Random springs in a harmonic fishbone chain: the zero-point energy

Atoms of mass 1 (A) and 1/2 (B) on the infinite fishbone chain (a backbone of A sites, each with two B sites hanging from it) have one displacement x each. An A site (1/3 of all) has 2 backbone bonds and 2 side bonds, and a B site has 1 side bond. A bond costs ½K(x_i − x_j)², with K = 1 (backbone) and 1 (side). Independently, with probability 1/4, each bond has its stiffness multiplied by 9.
Bound the quantum ground-state energy per atom, e, with ħ = 1.

Bounds and ranges, including those in percent, are rounded outwards (lower ends down, upper ends up). Gaps and other percentages come from the printed bounds.

Let ξ = 1 or 9 be the factor on a bond's stiffness, so that ξ_k = ⟨ξᵏ⟩ = 3, 21, 183, 1641, 14763. With D the force-constant matrix in mass-weighted coordinates, e = ½ tr √D per atom. This is 0.7444 to 0.7445 if every ξ = 1, and 2.2333 to 2.2335 if every ξ = 9. It is jointly concave in the ξ's and, as a trace norm, jointly convex in their square roots. By Jensen's inequality, the uniform crystal with ξ = 3 gives e ≤ 1.290, and that with ξ = 9/4 = ⟨√ξ⟩² gives e ≥ 1.116. The latter is also the energy of two pure domains, up to rounding.

At most μ₀ = 1 mode per atom can have ω > 0. The moments μ_k = tr Dᵏ per atom are sums over closed walks on the springs. Staying on one has the weight K(1/m_i + 1/m_j), and stepping to another at the same atom ±K/m. Using one bond j times brings a factor ξ_j:
μ₁ = (8/3)ξ₁ = 8
μ₂ = (22/3)ξ₂ + 4ξ₁² = 190
μ₃ = (62/3)ξ₃ + 30ξ₁ξ₂ + 8ξ₁³ = 5888
μ₄ = (178/3)ξ₄ + 104ξ₁ξ₃ + (160/3)ξ₂² + 108ξ₁²ξ₂ + 8ξ₁⁴ = 199042
μ₅ = (518/3)ξ₅ + 350ξ₁ξ₄ + (1100/3)ξ₂ξ₃ + 420ξ₁²ξ₃ + (1400/3)ξ₁ξ₂² + 200ξ₁³ξ₂ = 7103768

Now 2e sums ω over the modes, and μ_k sums ω²ᵏ. By Hölder's inequality, e ≤ ½√(μ₀μ₁) ≤ 1.4143 and e ≥ ½√(μ₁³/μ₂) ≥ 0.8207. Polynomials that are nonnegative for ω ≥ 0 and have no odd power beyond ω, summed over the modes, do better:
(ω − 1.5)²(ω − 5.5)²(ω² + 14ω + 57.25) = ω⁶ − 73.25ω⁴ + 2200.9375ω² − 5659.5ω + 3896.578125 ≥ 0, so 11319e ≤ 3896.578125μ₀ + 2200.9375μ₁ − 73.25μ₂ + μ₃, or e ≤ 1.1905.
ω(ω − 3)²(ω − 6)²(11ω³ + 198ω² + 1251ω + 2916) = 11ω⁸ − 1026ω⁶ + 33291ω⁴ − 539460ω² + 944784ω ≥ 0, so 1889568e ≥ 539460μ₁ − 33291μ₂ + 1026μ₃ − 11μ₄, or e ≥ 0.9748.

Such polynomials with n double roots need the moments up to μ_2n, and the best roots are Gauss nodes. The moments are exact, from an expansion in the fluctuations of ξ with the listed number of terms.
n | μ_2n/μ_(2n−1) | terms | e ≥ | e ≤ | gap/upper bound | seconds from n − 1 to n
2 | 33.8 | 101 | 0.976 | 1.188 | 18% | 0.002
3 | 37.3 | 489 | 1.055 | 1.160 | 9.1% | 0.003
4 | 40.1 | 2034 | 1.086 | 1.149 | 5.5% | 0.006
5 | 42.5 | 7780 | 1.100 | 1.144 | 3.8% | 0.02
6 | 44.5 | 28524 | 1.1095 | 1.1391 | 2.6% | 0.07
8 | 47.4 | 355356 | 1.1182 | 1.1355 | 1.5% | 2
9 | 48.4 | 1226724 | 1.1202 | 1.1342 | 1.2% | 7
In all, 1.1202 ≤ e ≤ 1.1342.

The random mixture lies 0.3% to 1.6% above two pure domains. At other probabilities, with n = 8 or the domains for the lower bound:
probability | μ₁ | μ₂ | e ≥ | e ≤ | excess over domains
0.1 | 4.8 | 78.96 | 0.8932 (domains) | 0.9049 | at most 1.3%
0.5 | 40/3 | 1202/3 | 1.4957 | 1.5117 | 0.4% to 1.6%
0.75 | 56/3 | 1930/3 | 1.8663 | 1.8788 | 0.2% to 1.0%
0.9 | 328/15 | 60322/75 | 2.0848 | 2.0945 | 0.009% to 0.485%